Casimir bounds for Mn₈ as a butterfly with four outer sites

All 8 sites are Mn³⁺ (s = 2). H = Σ J Sᵢ·Sⱼ over 13 bonds (model values, cm⁻¹):
J = 20 on 3–5, 3–7, 4–6, 4–8
J = 12 on 1–2, 1–5, 1–6, 2–7, 2–8
J = 6 on 1–3, 1–4, 2–3, 2–4
Bound E₀, the lowest of its 390,625 energies, by splitting H into solvable pieces.

Bounds are rounded outwards (lower ones down, upper ones up). Gaps, the slack and its shares come from the printed numbers.

If H is a sum of pieces, E₀ is at least the sum of their lowest eigenvalues. S(A) sums the spins on the sites A, so S(A)² = Σ s(s+1) + 2Σ Sᵢ·Sⱼ. Two such spins of sizes a and b, coupled to c (written a ⊗ b → c), have S(A)·S(B) = [c(c+1) − a(a+1) − b(b+1)]/2. Images are under the 4 symmetries generated by (3 4)(5 6)(7 8) and (1 2)(5 7)(6 8).

Minimizing each bond, E₀ ≥ −5×12×2×(2 + 1) − 4×6×2×(2 + 1) − 4×20×2×(2 + 1) = −984. That would need S₁·S(2…6) = −5×6 = −30, below its minimum −22.

A star is a site with some of its neighbours. A linear program shares the couplings among stars:
  6 S₁·S(3,4,5,6) ≥ −6×2×(8 + 1) = −108; likewise S₂·S(3,4,7,8)
  6 S₁·S(2,5,6) ≥ −6×2×(6 + 1) = −84; likewise S₂·S(1,7,8)
  20 S₃·S(5,7) ≥ −20×2×(4 + 1) = −200; likewise S₄·S(6,8)
Pairs in several pieces get their full J: 2×6 = 12 on 1–2, 1–5 (and pairs equivalent by symmetry). So E₀ ≥ −2×108 − 2×84 − 2×200 = −784. No weights do better: ⟨Sᵢ·Sⱼ⟩ = −4 on 1–2, 1–3, 1–4, 2–3, 2–4; −5 on 1–5, 1–6, 2–7, 2–8, 3–5, 3–7, 4–6, 4–8 obeys all such inequalities at this energy. But it makes S(1,3,5)² = 18 + 2×(−4 − 2×5) = −10, below its minimum 0.

Adding triangles:
  6 S₁·S(2,5,6) ≥ −6×2×(6 + 1) = −84; likewise S₂·S(1,7,8)
  3 S(1,3,5)² ≥ 0; likewise S(1,4,6)², S(2,3,7)² and S(2,4,8)²
  14 S₃·S(5,7) ≥ −14×2×(4 + 1) = −140; likewise S₄·S(6,8)
Pairs in several pieces get their full J: 2×6 = 12 on 1–2, 1–5; 14 + 6 = 20 on 3–5 (and pairs equivalent by symmetry). Subtract the squares' s(s+1) terms, 36×6 = 216. So E₀ ≥ −2×84 − 2×140 − 216 = −664. Bicliques such as S(1,2)·S(3,4) gain nothing.

S(A)², S(B)² and S(A)·S(B) commute, so mixed pieces are solvable too, bonded or not:
  −1.55 S₅·S(2,4,6,7,8) + 0.5 S(2,4,6,7,8)² is least at 2 ⊗ 3 → 5: −1.55×6 + 0.5×12 = −3.3 [4 images]
  0.55 S(5,6)·S(1,2,3,7) + 0.075 S(5,6)² + 0.65 S(1,2,3,7)² is least at 4 ⊗ 2 → 2: 0.55×(−10) + 0.075×20 + 0.65×6 = −0.1 [4 images]
  2.4 S₃·S(1,2,5,7) + 0.775 S(1,2,5,7)² is least at 2 ⊗ 3 → 1: 2.4×(−8) + 0.775×12 = −9.9 [2 images]
  1.85 S₁·S(2,5,6) + 0.4 S(2,5,6)² is least at 2 ⊗ 4 → 2: 1.85×(−10) + 0.4×20 = −10.5 [2 images]
  13.75 S₃·S(5,7) + 3.425 S(5,7)² is least at 2 ⊗ 4 → 2: 13.75×(−10) + 3.425×20 = −69 [2 images]
  −4.2 S₅·S(2,7) + 2.1 S(2,7)² is least at 2 ⊗ 2 → 4: −4.2×4 + 2.1×6 = −4.2 [4 images]
Pairs in several pieces get their full J: 2×1.85 + 2×1.55 + 4×1.3 = 12 on 1–2; 2.4 + 2×1.3 + 1 = 6 on 1–3; 4.2 + 1.85 + 1.55 + 1.3 + 2×1 + 2×0.55 = 12 on 1–5; 1.55 + 1.3 + 1 + 0.8 + 2×0.55 − 1.55 − 4.2 = 0 on 1–7; 13.75 + 2.4 + 1.3 + 2×1 + 0.55 = 20 on 3–5; 1 + 0.55 − 1.55 = 0 on 3–6; 2×1 + 0.8 + 2×0.15 − 2×1.55 = 0 on 5–6; 6.85 + 1.55 + 2×1 + 2×0.55 − 2×1.55 − 2×4.2 = 0 on 5–7; 2×1 + 2×0.55 − 2×1.55 = 0 on 5–8 (and pairs equivalent by symmetry). Subtract the squares' s(s+1) terms, 60.1×6 = 360.6. So E₀ ≥ −4×3.3 − 4×0.1 − 2×9.9 − 2×10.5 − 2×69 − 4×4.2 − 360.6 = −569.8.

Any state's mean energy bounds E₀ from above. A collinear state with 2, 3, 4 down frustrates 1–5, 1–6, 2–3, 2–4 and gives −4×80 − 3×48 − 2×24 + 2×24 + 2×48 = −368. In a coupled state Sᵢ acts as gᵢS(A) (projection theorem), with g = 1 at first. Joining A to B adds the energy K times the product S(A)·S(B), where K = Σ J gᵢgⱼ over the bonds between them:
  Align S(5,7) to 4: g = 1/2.
  Align S(6,8) to 4: g = 1/2.
  S₃ with S(5,7), 2 ⊗ 4 → 2: product (6 − 6 − 20)/2 = −10, K = 2×20×(1/2) = 20, energy −200; g scales by (6 − 10)/6 = −2/3 and 5/3.
  S₁ with S₂, 2 ⊗ 2 → 2: product (6 − 6 − 6)/2 = −3, K = 12, energy −36; g scales by 1/2 and 1/2.
  S₄ with S(6,8), 2 ⊗ 4 → 2: product (6 − 6 − 20)/2 = −10, K = 2×20×(1/2) = 20, energy −200; g scales by (6 − 10)/6 = −2/3 and 5/3.
  S(3,5,7) with S(4,6,8), 2 ⊗ 2 → 4: product (20 − 6 − 6)/2 = 4, K = 0, energy 0; g scales by 1/2 and 1/2.
  S(1,2) with S(3…8), 2 ⊗ 4 → 2: product (6 − 6 − 20)/2 = −10, K = 4×6×(−1/3)×(1/2) + 4×12×(5/12)×(1/2) = 6, energy −60.
So E₀ ≤ −2×200 − 36 − 60 = −496, with S = 2.

method | certified E₀ | relative gap to −543.88
13 bonds | ≥ −984.00 | 81%
+ 78 stars | ≥ −784.00 | 44%
+ 6 triangles | ≥ −664.00 | 22%
+ 5 bicliques | ≥ −664.00 | 22%
18 pieces as above | ≥ −569.80 | 4.8%
best mixed pieces found (<0.1 s) | ≥ −569.24 | 4.7%
SDP, ⟨O†O⟩ ≥ 0 for O linear in the spins (10 moments, <0.1 s) | ≥ −645.52 | 19%
SDP, O quadratic (128 moments, <0.1 s) | ≥ −551.38 | 1.4%
collinear | ≤ −368.00 | 32%
coupled | ≤ −496.00 | 8.8%
matrix-product state (80 multiplets kept, S = 2, 0.7 s) | ≤ −543.88 | 0

Uncertified ⟨Sᵢ·Sⱼ⟩, averaged over images, in the matrix-product state (coupled state in brackets): −4.19 (−3.00) on 1–2, 0.97 (1.67) on 1–3, −3.12 (−2.08) on 1–5, −4.59 (−5.00) on 3–5. The last split's slack, −543.88 + 569.8 = 25.92, divides among its pieces by how far their means in that state (from unrounded correlations) exceed their minima:
piece | mean | minimum | share with images
−4.2 S₅·S(2,7) + 2.1 S(2,7)² | −1.3 | −4.2 | 45%
−1.55 S₅·S(2,4,6,7,8) + 0.5 S(2,4,6,7,8)² | −2.44 | −3.3 | 13%
1.85 S₁·S(2,5,6) + 0.4 S(2,5,6)² | −8.8 | −10.5 | 13%
0.55 S(5,6)·S(1,2,3,7) + 0.075 S(5,6)² + 0.65 S(1,2,3,7)² | 0.74 | −0.1 | 13%
13.75 S₃·S(5,7) + 3.425 S(5,7)² | −67.9 | −69 | 8%
2.4 S₃·S(1,2,5,7) + 0.775 S(1,2,5,7)² | −8.93 | −9.9 | 7%
Rounding makes the shares total 99%.